Sharing out the kinetic energy in Li₃H₃¹¹⁺ as a 3-pointed star

Nuclei 1–3 (charge 3) are at height z = 0, 0.3 from the z axis, at azimuths 0°, 120° and 240°; nuclei 4–6 (charge 1) are at height z = 0, 0.5 from the z axis, at azimuths 60°, 180° and 300°. They are held fixed. An electron in ℝ³, at distances r₁, …, r₆ from them, has H = −½Δ − 3/r₁ − 3/r₂ − 3/r₃ − 1/r₄ − 1/r₅ − 1/r₆ in atomic units. How well do fragments of fewer than 6 nuclei bound its ground energy E from below?

Bounds are rounded outwards (lower ones down, upper ones up). Gaps, and the percentages of them closed, come from the printed bounds.

The point group D₃h makes the sites within {1–3} and {4–6} equivalent. The distances are
site | to 1 | to 2 | to 3 | to 4 | to 5 | to 6
1 | 0 | 0.520 | 0.520 | 0.436 | 0.8 | 0.436
4 | 0.436 | 0.436 | 0.8 | 0 | 0.866 | 0.866

If H is an average of Hamiltonians with charges on fewer sites, E is at least the average of their ground energies, since H's ground state is a trial state for each of these fragments. If each fragment's weight is shared among its images under D₃h, it's enough to match the total charges 9 on {1–3} and 3 on {4–6}. Single atoms do best with charge 12 each and the weights 3/4 and 1/4, which gives E ≥ −72. For more sites, a search with linear programs picks weights, and charges in steps of 0.5. Pairs are certified in spheroidal coordinates, larger fragments by Birman–Schwinger.

With nearest-neighbour pairs:
−½Δ − 9/r₁ − 3/r₄ (sites 0.436 apart) ≥ −47.49, weight 1
Its images average to H, so E ≥ −47.49.

With all pairs:
−½Δ − 6/r₁ − 6/r₂ (sites 0.520 apart) ≥ −32.20, weight 1/2
−½Δ − 6/r₁ − 6/r₅ (sites 0.8 apart) ≥ −26.51, weight 1/2
The charges add up: (1/2)(12) + (1/2)(6) = 9 on {1–3}; (1/2)(6) = 3 on {4–6}. So E ≥ −(1/2)(32.20) − (1/2)(26.51) ≥ −29.36.

With triples:
−½Δ − 3.5/r₁ − 3.5/r₂ − 3.5/r₃ (sites 0.520, 0.520, 0.520 apart) ≥ −22.31, weight 2/9
−½Δ − 4/r₁ − 4/r₂ − 4/r₃ ≥ −26.84, weight 5/9
−½Δ − 4.5/r₄ − 4.5/r₅ − 4.5/r₆ (sites 0.866, 0.866, 0.866 apart) ≥ −22.62, weight 2/9
The charges add up: (2/9)(10.5) + (5/9)(12) = 9 on {1–3}; (2/9)(13.5) = 3 on {4–6}. So E ≥ −(2/9)(22.31) − (5/9)(26.84) − (2/9)(22.62) ≥ −24.90.

With quadruples:
−½Δ − 2.5/r₁ − 2.5/r₂ − 3.5/r₃ − 2/r₄ (sites 0.520, 0.520, 0.436, 0.520, 0.436, 0.8 apart) ≥ −20.63, weight 4/11
−½Δ − 3/r₁ − 3/r₂ − 4/r₃ − 2.5/r₄ ≥ −26.03, weight 16/33
−½Δ − 3.5/r₁ − 3.5/r₂ − 3.5/r₅ − 3.5/r₆ (sites 0.520, 0.8, 0.436, 0.436, 0.8, 0.866 apart) ≥ −27.22, weight 5/33
The charges add up: (4/11)(8.5) + (16/33)(10) + (5/33)(7) = 9 on {1–3}; (4/11)(2) + (16/33)(2.5) + (5/33)(7) = 3 on {4–6}. So E ≥ −(4/11)(20.63) − (16/33)(26.03) − (5/33)(27.22) ≥ −24.25.

All 6 nuclei together, with 18 Sturmian shells each, give −23.8284 ≤ E ≤ −23.8213 in 1.7 s. Gaps are measured from −23.8213.
fragments | site sets tried | lower | gap/(−E) | previous gap closed | added time
atoms | 2 | −72 | 202% | – | –
nearest-neighbour pairs | 1 | −47.49 | 99% | 51% | 0.3 s
all pairs | 4 | −29.36 | 23% | 77% | 0.3 s
triples | 6 | −24.90 | 4.5% | 81% | 5.1 s
quadruples | 4 | −24.25 | 1.8% | 60% | 16 s

By weight, the chosen pairs are 0.660 apart, against 0.612 over all 15 pairs. Searching again without one pair and its equivalents takes −29.36 to −44.26 for {1,2} and −30.58 for {1,5}. The pair bound lets each fragment choose its own state, with these uncertified moments:
state | ⟨−½Δ⟩ | ⟨1/r⟩ at 1–3 | ⟨1/r⟩ at 4–6
{1,2}, charges 6, 6 | 16.8 | 4.08 | –
{1,5}, charges 6, 6 | 15.8 | 3.53 | 3.53
all 6 | 8.0 | 2.87 | 1.98
On average they pay 16.3 of kinetic energy for 45.7 of attraction, where the real state pays 8.0 for 31.8.